14 free fermions in a nonomino

· A · · ·
· B C D ·
E F G H I

A to I are unit squares. Spinless fermions fill the lowest 14 levels λₙ of the continuum −∇² in their union, which has hard walls. Bound each level and the total energy. Do these levels obey Pólya's conjecture?

Bounds are rounded outwards (lower ones down, upper ones up), and the levels' ratios to Pólya's bound are rounded down. Gaps and percentages come from the printed bounds.

With area 9, the Li–Yau bound on the sum is 2π×14²/9 ≥ 136.8. Cutting the region into rectangles, and freeing each side that isn't entirely wall, lowers every level. A rectangle's levels are π² times the sum of (half-waves/length)² along x and y:

piece | size | hard on | levels/π²
AB | 1×2 | left, top | (1/2)² + (1/4)² = 5/16; (1/2)² + (3/4)² = 13/16; (1/2)² + (5/4)² = 29/16; too high: (3/2)² + (1/4)² = 37/16
CDGH | 2×2 | bottom, top | 0 + (1/2)² = 1/4; (1/2)² + (1/2)² = 1/2; 0 + 1 = 1; (1/2)² + 1 = 5/4; 1 + (1/2)² = 5/4; 1 + 1 = 2; 0 + (3/2)² = 9/4; too high: (1/2)² + (3/2)² = 5/2
EF | 2×1 | left, bottom | (1/4)² + (1/2)² = 5/16; (3/4)² + (1/2)² = 13/16; (5/4)² + (1/2)² = 29/16; too high: (1/4)² + (3/2)² = 37/16
I | 1×1 | right, bottom, top | (1/2)² + 1 = 5/4; too high: (3/2)² + 1 = 13/4

Hard partitions raise every level:

piece | size | levels/π²
A, E, I | 1×1 | 1 + 1 = 2; too high: 1 + 2² = 5
BCDFGH | 3×2 | (1/3)² + (1/2)² = 13/36; (2/3)² + (1/2)² = 25/36; (1/3)² + 1 = 10/9; 1 + (1/2)² = 5/4; (2/3)² + 1 = 13/9; 1 + 1 = 2; (4/3)² + (1/2)² = 73/36; (1/3)² + (3/2)² = 85/36; (2/3)² + (3/2)² = 97/36; (4/3)² + 1 = 25/9; (5/3)² + (1/2)² = 109/36; too high: 1 + (3/2)² = 13/4

Crouzeix–Raviart levels μₙ on triangles of diameter at most h give 1/λₙ ≤ 1/μₙ + (0.1893h)² (Liu). This proves λ₁₆ ≥ 31.2, which lets the Lehmann–Goerisch method turn 15 piecewise polynomial Ritz functions into lower bounds. Level by level, there are four lower bounds and two upper ones:

n | ≥ cut | ≥ enclosing 5×3 box | ≥ Liu | ≥ Lehmann | ≤ Ritz | ≤ partitioned
1 | 2.46 | 1.49 | 3.33 | 3.3610 | 3.3611 | 3.57
2 | 3.08 | 2.67 | 6.01 | 6.0813 | 6.0814 | 6.86
3 | 3.08 | 4.64 | 9.61 | 9.7481 | 9.7482 | 10.97
4 | 4.93 | 4.78 | 10.05 | 10.2073 | 10.2074 | 12.34
5 | 8.01 | 5.96 | 11.63 | 11.7769 | 11.7771 | 14.26
6 | 8.01 | 7.41 | 13.52 | 13.7151 | 13.7152 | 19.74
7 | 9.86 | 7.93 | 14.89 | 15.1028 | 15.1029 | 19.74
8 | 12.33 | 10.26 | 15.96 | 16.2131 | 16.2132 | 19.74
9 | 12.33 | 10.70 | 19.35 | 19.7328 | 19.7331 | 19.74
10 | 12.33 | 10.96 | 19.36 | 19.7392 | 19.7393 | 20.02
11 | 17.88 | 11.44 | 22.20 | 22.6365 | 22.6387 | 23.31
12 | 17.88 | 13.42 | 24.44 | 24.9988 | 25.0026 | 26.60
13 | 19.73 | 14.25 | 24.55 | 25.1426 | 25.1446 | 27.42
14 | 22.20 | 15.30 | 25.75 | 26.4161 | 26.4225 | 29.89

Below, bracketing sums the cut and partitioned columns, and the finer Liu row and the last row sum theirs. The other rows are separate runs. Rows with a polynomial degree use Lehmann–Goerisch and Ritz, on meshes that are plain or graded towards the re-entrant corners. Liu's totals are compared with the last upper bound.

method | size | total ≥ | total ≤ | gap/upper | time
bracketing | 4 and 4 pieces | 154 | 255 | 40% | –
Liu, h = 0.50 | 200 edges | 174.0 | – | 23% | 20 ms
Liu, h = 0.13 | 3392 edges | 220.6 | – | 1.9% | 0.3 s
degree 2 | 57 functions | no bound, as Ritz value 15 is 35.84 | 253.4 | – | 3 ms
degree 3 | 139 functions | 211 | 227 | 7.0% | 10 ms
degree 3, graded | 445 functions | 219.8 | 226.1 | 2.8% | 30 ms
degree 5, graded | 2151 functions | 224.871 | 224.888 | 0.0076% | 0.1 s

Pólya's λₙ ≥ 4πn/9 holds for all 14: in order, the levels are at least 2.40, 2.17, 2.32, 1.82, 1.68, 1.63, 1.54, 1.45, 1.57, 1.41, 1.47, 1.49, 1.38, 1.35 times as high. Summed, it would give 146.6, or 65% of the last upper bound.